Binary alloy on the bcc lattice, with V₁, V₂, V₃ and V₅

The infinite bcc lattice consists of the integer points (x, y, z) with all three coordinates even or all odd, with metric R² = x² + y² + z². Each site has an occupation n = 0 or 1, and H = Σ V nᵢnⱼ, counting each pair once, with couplings labelled by symmetry class. A solute atom has n = 1, and a host atom n = 0.

class | R² | example | pairs per site
1 | 3 | (0,0,0) to (1,1,1) | 4
2 | 4 | (0,0,0) to (2,0,0) | 3
3 | 8 | (0,0,0) to (2,2,0) | 6
5 | 12 | (0,0,0) to (2,2,2) | 4

Bound the least energy per site E₀ at each concentration θ from 0 to 1/2, for (V₁, V₂, V₃, V₅) = (10, −7, 2, 3), (20, 6, −4, 5), (8, 2, 4, −5), (10, −10, 7, −6), (4, −3, 2, 1) and (8, −2, 3, −1).

With spatial averages θ = ⟨n⟩ and P = ⟨nᵢnⱼ⟩, the energy per site is E = 4V₁P₁ + 3V₂P₂ + 6V₃P₃ + 4V₅P₅. An inequality that holds in every state of a small cluster can be averaged over all the cluster's symmetry images. That makes it a linear constraint on these moments in any configuration, periodic or not. Below, a, b, c, … are the values on a cluster's sites, in order, and brackets give the classes of their pairs. Coexisting domains of two structures attain the chord between their points (θ, E). Kanamori's method proves a chord to be E₀ by writing E minus the chord as a sum of nonnegative terms.

For (10, −7, 2, 3), E = 40P₁ − 21P₂ + 12P₃ + 12P₅. A search of periodic cells suggests these structures, with moments (θ, P₁, P₂, P₃, P₅):
I: the pure host; (0, 0, 0, 0, 0); E = 0
II: solute atoms only where z ≡ 0 mod 3 (3-site cell, C11b order); (1/3, 0, 2/9, 1/9, 0); E = −10/3
III: solute atoms only where x ≡ 0 mod 2 (2-site cell, B2 order); (1/2, 0, 1/2, 1/2, 1/2); E = 3/2

On the right triangle a (0,0,0), b (2,0,0), c (0,2,0) [ab, ac in class 2; bc in 3], the integer N = b+c−a has ⟨N⟩ = θ and ⟨N²⟩ = 3θ − 4P₂ + 2P₃, so N(N−1) ≥ 0 gives L₁ = θ − 2P₂ + P₃ ≥ 0.
On the tetrahedron a (0,0,0), b (2,0,0), c (0,2,0), d (0,0,2) [ab, ac, ad in 2; bc, bd, cd in 3], N = b+c+d−a has ⟨N⟩ = 2θ and ⟨N²⟩ = 4θ − 6P₂ + 6P₃, so N(N−1) ≥ 0 gives L₂ = θ − 3P₂ + 3P₃ ≥ 0.
Chord I–II is exact, as E + 10θ = 9L₁ + L₂ + 40P₁ + 12P₅ ≥ 0.
On (0,0,0), (1,1,1), (2,2,2) [ab, bc in 1; ac in 5], (a+b+c−1)(a+b+c−2) ≥ 0 gives L₃ = 1 − 3θ + 2P₁ + P₅ ≥ 0.
On the rhombus a (1,−1,−1), b (0,0,0), c (2,0,0), d (1,1,1) [ab, ac, bd, cd in 1; bc in 2; ad in 3], N = a+b+c+d has ⟨N⟩ = 4θ and ⟨N²⟩ = 4θ + 8P₁ + 2P₂ + 2P₃, so (N−1)(N−2) ≥ 0 gives L₄ = 1 − 4θ + 4P₁ + P₂ + P₃ ≥ 0.
Chord II–III is exact, as E − (29θ − 13) = 11L₁ + 12L₃ + L₄ + 12P₁ ≥ 0.

The formation energies E − 43θ are −53/3 (II) and −20 (III). A linear program at fixed θ also bounds E₀, starting from the range that the one-site moment leaves each term alone (Fréchet's inequalities). The table gives its bound at the θ of II and III as larger clusters are admitted, and the worst gap there, relative to the 37/4 by which III beats a random arrangement with the same θ, which has E = 43/4.

θ | 1/3 | 1/2 | gap
each term alone (Fréchet) | −7 | −21/2 | 130%
plus L on ≤ 3 sites | −7/2 | 3/4 | 8.1%
plus L on ≤ 4 sites | −10/3 | 3/2 | 0

For (20, 6, −4, 5), E = 80P₁ + 18P₂ − 24P₃ + 20P₅. The candidates are:
I: θ = 0, E = 0
IV: solute atoms only where x + y + z ≡ 0 mod 4 (4-site cell, D0₃ order); (1/4, 0, 0, 1/4, 0); E = −6
III: θ = 1/2, E = 7

On (0,0,0), (2,2,0) [in class 3], L₅ = ⟨b(1−a)⟩ = θ − P₃ ≥ 0.
Chord I–IV is exact, as E + 24θ = 24L₅ + 80P₁ + 18P₂ + 20P₅ ≥ 0.
On (0,0,0), (2,2,0), (0,0,2) [ac in 2; ab in 3; bc in 5], (b+c−a)(b+c−a−1) ≥ 0 gives L₆ = θ − P₂ − P₃ + P₅ ≥ 0.
On the tetrahedron a (0,0,0), b (2,0,0), c (1,−1,1), d (1,1,1) [ac, ad, bc, bd in 1; ab, cd in 2], N = a+b+c+d has ⟨N⟩ = 4θ and ⟨N²⟩ = 4θ + 8P₁ + 4P₂, so (N−1)(N−2) ≥ 0 gives L₇ = 1 − 4θ + 4P₁ + 2P₂ ≥ 0.
Chord IV–III is exact, as E − (52θ − 19) = 4L₅ + 20L₆ + 19L₇ + 4P₁ ≥ 0.
The formation energies E − 94θ are −59/2 (IV) and −40 (III). At θ = 1/2 the linear program's bound, with Fréchet's inequalities always kept, drops from 7 to 3 without L₇. No other single L matters there.

For (8, 2, 4, −5), E = 32P₁ + 6P₂ + 24P₃ − 20P₅. The candidates are:
I: θ = 0, E = 0
V: solute atoms only at (0,0,0), with periods (2,2,2), (2,−2,2), (−2,2,2) (8-site cell, space group Im-3m); (1/8, 0, 0, 0, 1/8); E = −5/2
VI: solute atoms only at (0,0,0), with periods (1,1,1), (−1,3,−1), (−1,−1,3) (4-site cell, space group R-3m); (1/4, 1/16, 0, 0, 1/4); E = −3
VII: solute atoms only at (0,0,0), (1,1,1), (3,1,1), with periods (2,2,2), (2,−2,2), (−2,2,2) (8-site cell, space group Fmmm); (3/8, 1/8, 1/12, 1/12, 3/8); E = −1
VIII: solute atoms only where x − z ≡ 0 mod 4 (2-site cell, space group Cmmm); (1/2, 1/4, 1/6, 1/6, 1/2); E = 3

On the sites of L₆, (a+b−c)(a+b−c−1) ≥ 0 gives L₈ = θ − P₂ + P₃ − P₅ ≥ 0.
Chord I–V is exact, as E + 20θ = 20L₈ + 32P₁ + 26P₂ + 4P₃ ≥ 0.
On a (1,1,−1), b (0,0,0), c (2,0,0), d (0,2,0), e (1,−1,1), f (−1,1,1), g (1,1,1), k (0,0,2), l (2,2,2) [ab, ac, ad, be, bf, bg, ce, cg, df, dg, ek, fk, gk, gl in 1; ag, bc, bd, bk, eg, fg in 2; ae, af, cd, ck, cl, dk, dl, ef, kl in 3; ak, al, cf, de, el, fl in a further class 4, with R² = 11; bl in 5], N = a+2b+c+d+e+f+g+k−l has ⟨N⟩ = 8θ and ⟨N²⟩ = 12θ + 32P₁ + 18P₂ + 6P₃ − 4P₅, so (N−1)(N−2) ≥ 0 gives L₉ = 1 − 6θ + 16P₁ + 9P₂ + 3P₃ − 2P₅ ≥ 0.
Chord V–VI is exact, as E − (−4θ − 2) = 16L₈ + 2L₉ + 4P₂ + 2P₃ ≥ 0.
On the square a (0,0,0), b (2,0,0), c (0,2,0), d (2,2,0) [ab, ac, bd, cd in 2; ad, bc in 3], N = a+b+c+d has ⟨N⟩ = 4θ and ⟨N²⟩ = 4θ + 8P₂ + 4P₃, so (N−1)(N−2) ≥ 0 gives L₁₀ = 1 − 4θ + 4P₂ + 2P₃ ≥ 0.
On the sites of L₉, N = a+2b+c+d+e+f+g+k−l has ⟨N⟩ = 8θ and ⟨N²⟩ = 12θ + 32P₁ + 18P₂ + 6P₃ − 4P₅, so (N−2)(N−3) ≥ 0 gives L₁₁ = 3 − 14θ + 16P₁ + 9P₂ + 3P₃ − 2P₅ ≥ 0.
Chord VI–VII is exact, as E − (16θ − 7) = 16L₈ + L₁₀ + 2L₁₁ ≥ 0.
On the sites of L₉, N = a+2b+c+d+e+f+g+k−l has ⟨N⟩ = 8θ and ⟨N²⟩ = 12θ + 32P₁ + 18P₂ + 6P₃ − 4P₅, so (N−3)(N−4) ≥ 0 gives L₁₂ = 6 − 22θ + 16P₁ + 9P₂ + 3P₃ − 2P₅ ≥ 0.
Chord VII–VIII is exact, as E − (32θ − 13) = 16L₈ + L₁₀ + 2L₁₂ ≥ 0.
The formation energies E − 42θ are −31/4 (V), −27/2 (VI), −67/4 (VII) and −18 (VIII). At θ = 1/2 the linear program's bound drops from 3 to 1/3 without L₈, 2 without L₁₀ and 1 without L₁₂. No other single L matters there.

For (10, −10, 7, −6), E = 40P₁ − 30P₂ + 42P₃ − 24P₅. The candidates are:
I: θ = 0, E = 0
V: θ = 1/8, E = −3
IX: solute atoms only at (0,0,0), with periods (0,2,0), (2,0,2), (2,0,−2) (4-site cell, space group P4/mmm); (1/4, 0, 1/12, 1/12, 1/4); E = −5
X: solute atoms only at (0,0,0), (2,0,0), (0,0,2), with periods (2,2,2), (2,−2,2), (−2,2,2) (8-site cell, space group Im-3m); (3/8, 0, 1/4, 1/4, 3/8); E = −6
III: θ = 1/2, E = −6

On a (0,0,0), b (0,2,0), c (2,2,0), d (0,0,2), e (2,0,2) [ab, ad, bc, de in 2; ac, ae, bd, ce in 3; be, cd in 5], N = a−b+c−d+e has ⟨N⟩ = θ and ⟨N²⟩ = 5θ − 8P₂ + 8P₃ − 4P₅, so N(N−1) ≥ 0 gives L₁₃ = θ − 2P₂ + 2P₃ − P₅ ≥ 0.
Chord I–V is exact, as E + 24θ = 18L₈ + 6L₁₃ + 40P₁ + 12P₃ ≥ 0.
Chord V–IX is exact, as E − (−16θ − 1) = 5L₈ + L₉ + 17L₁₃ + 24P₁ ≥ 0.
Chord IX–X is exact, as E − (−8θ − 3) = 5L₈ + L₁₁ + 17L₁₃ + 24P₁ ≥ 0.
Chord X–III is exact, as E + 6 = 5L₈ + L₁₂ + 17L₁₃ + 24P₁ ≥ 0.
The formation energies E − 28θ are −13/2 (V), −12 (IX), −33/2 (X) and −20 (III).

For (4, −3, 2, 1), E = 16P₁ − 9P₂ + 12P₃ + 4P₅. The candidates are:
I: θ = 0, E = 0
XI: solute atoms only where 2x + z ≡ 0 mod 5 (5-site cell, space group I4/m); (1/5, 0, 1/15, 0, 0); E = −3/5
II: θ = 1/3, E = −2/3
XII: solute atoms only at (1,1,−1), (0,0,0), (0,0,2), (1,1,3), (3,1,3), (0,0,6), with periods (0,2,0), (4,0,0), (1,1,7) (14-site cell, space group C2/m); (3/7, 1/7, 11/42, 5/42, 0); E = 19/14
XIII: solute atoms only where 3x − z ≡ 0, 2 mod 8 (4-site cell, space group Imma); (1/2, 1/8, 1/3, 1/4, 1/4); E = 3

Chord I–XI is exact, as E + 3θ = 3L₂ + 16P₁ + 3P₃ + 4P₅ ≥ 0.
On the centred tetrahedron a (0,0,0), b (2,2,0), c (1,1,1), d (2,0,2), e (0,2,2) [ac, bc, cd, ce in 1; ab, ad, ae, bd, be, de in 3], N = a+b+c+d+e has ⟨N⟩ = 5θ and ⟨N²⟩ = 5θ + 8P₁ + 12P₃, so (N−1)(N−2) ≥ 0 gives L₁₄ = 1 − 5θ + 4P₁ + 6P₃ ≥ 0.
Chord XI–II is exact, as E − (−(1/2)θ − 1/2) = 3L₂ + (1/2)L₁₄ + 14P₁ + 4P₅ ≥ 0.
On a (0,0,0), b (2,0,0), c (0,2,0), d (1,1,1), e (0,0,2) [ad, bd, cd, de in 1; ab, ac, ae in 2; bc, be, ce in 3], N = b+c+d+e−a has ⟨N⟩ = 3θ and ⟨N²⟩ = 5θ + 4P₁ − 6P₂ + 6P₃, so (N−1)(N−2) ≥ 0 gives L₁₅ = 1 − 2θ + 2P₁ − 3P₂ + 3P₃ ≥ 0.
On a (−1,−1,−1), b (1,1,−1), c (0,0,0), d (2,0,0), e (0,2,0), f (1,−1,1), g (−1,1,1), k (0,0,2), add these lines, whose means follow the arrows:
  a + c − 2(b + d + e + f + g + k) → −10θ
  ac + bd + be + df + eg + fk + gk → 7P₁
  −(cd + ce + ck) → −3P₂
  2(de + dk + ek) + bf + bg + fg → 9P₃
  bk + dg + ef − (ad + ae + ak) → 0, in class 4
Over 2⁸ states the least sum is −3, so L₁₆ = 3 − 10θ + 7P₁ − 3P₂ + 9P₃ ≥ 0.
Chord II–XII is exact, as E − ((85/4)θ − 31/4) = (15/4)L₃ + (5/2)L₁₅ + (1/2)L₁₆ + (1/4)P₅ ≥ 0.
On the sites of L₁₄, N = a+b+c+d+e has ⟨N⟩ = 5θ and ⟨N²⟩ = 5θ + 8P₁ + 12P₃, so (N−2)(N−3) ≥ 0 gives L₁₇ = 3 − 10θ + 4P₁ + 6P₃ ≥ 0.
Chord XII–XIII is exact, as E − (23θ − 17/2) = 4L₃ + 3L₁₅ + (1/2)L₁₇ ≥ 0.
The formation energies E − 23θ are −26/5 (XI), −25/3 (II), −17/2 (XII) and −17/2 (XIII).

For (8, −2, 3, −1), E = 32P₁ − 6P₂ + 18P₃ − 4P₅. The candidates are:
I: θ = 0, E = 0
V: θ = 1/8, E = −1/2
XI: θ = 1/5, E = −2/5
XIV: solute atoms only where 3x − z ≡ 0 mod 8 (4-site cell, space group Immm); (1/4, 0, 1/12, 1/24, 1/8); E = −1/4
II: θ = 1/3, E = 2/3
III: θ = 1/2, E = 4

Chord I–V is exact, as E + 4θ = 2L₈ + 2L₁₃ + 32P₁ + 12P₃ ≥ 0.
On a (0,0,0), b (2,0,0), c (0,2,0), d (2,2,0), e (0,0,2), f (2,0,2), g (0,2,2) [ab, ac, ae, bd, bf, cd, cg, ef, eg in 2; ad, af, ag, bc, be, ce, df, dg, fg in 3; bg, cf, de in 5], N = a−b−c+d−e+f+g has ⟨N⟩ = θ and ⟨N²⟩ = 7θ − 18P₂ + 18P₃ − 6P₅, so N(N−1) ≥ 0 gives L₁₈ = θ − 3P₂ + 3P₃ − P₅ ≥ 0.
On a (1,1,−1), b (0,0,0), c (2,0,0), d (0,2,0), e (1,−1,1), f (−1,1,1), g (1,1,1), k (0,0,2), l (2,2,2), add:
  l − (a + b + c + d + e + f + g + k) → −7θ
  2(ab + be + bf) + ac + ad + bg + ce + cg + df + dg + ek + fk + gk → 16P₁
  ag + bc + bd + bk + eg + fg → 6P₂
  2(ae + af + ef) + cd + ck + dk → 9P₃
  −bl → −P₅
  ak + cf + de − (al + el + fl) → 0, in class 4
Over 2⁹ states the least sum is −1, so L₁₉ = 1 − 7θ + 16P₁ + 6P₂ + 9P₃ − P₅ ≥ 0.
Chord V–XI is exact, as E − ((4/3)θ − 2/3) = (10/3)L₁₈ + (2/3)L₁₉ + (64/3)P₁ + 2P₃ ≥ 0.
Chord XI–XIV is exact, as E − (3θ − 1) = (1/3)L₁₄ + (10/3)L₁₈ + (2/3)L₁₉ + 20P₁ ≥ 0.
On the sites of L₁₉, add:
  3l − 7(a + e + f + g) − 8(b + c + d + k) → −57θ
  7(ab + be + bf) + 5(ac + ad + ce + cg + df + dg + ek + fk + gk) + 3(bg + gl) → 72P₁
  4(bc + bd + bk) + 2(ag + eg + fg) → 18P₂
  5(ae + af + ef) + 4(cd + ck + dk) → 27P₃
  −3bl → −3P₅
  3(ak + cf + de) − 3(al + el + fl) → 0, in class 4
Over 2⁹ states the least sum is −12, so L₂₀ = 4 − 19θ + 24P₁ + 6P₂ + 9P₃ − P₅ ≥ 0.
Chord XIV–II is exact, as E − (11θ − 3) = (1/3)L₁₄ + (10/3)L₁₈ + (2/3)L₂₀ + (44/3)P₁ ≥ 0.
Chord II–III is exact, as E − (20θ − 6) = 6L₄ + 4L₁₈ + 8P₁ ≥ 0.
The formation energies E − 40θ are −11/2 (V), −42/5 (XI), −41/4 (XIV), −38/3 (II) and −16 (III).

The searches whose results were kept took 0.6 s, with candidate clusters and inequalities already listed.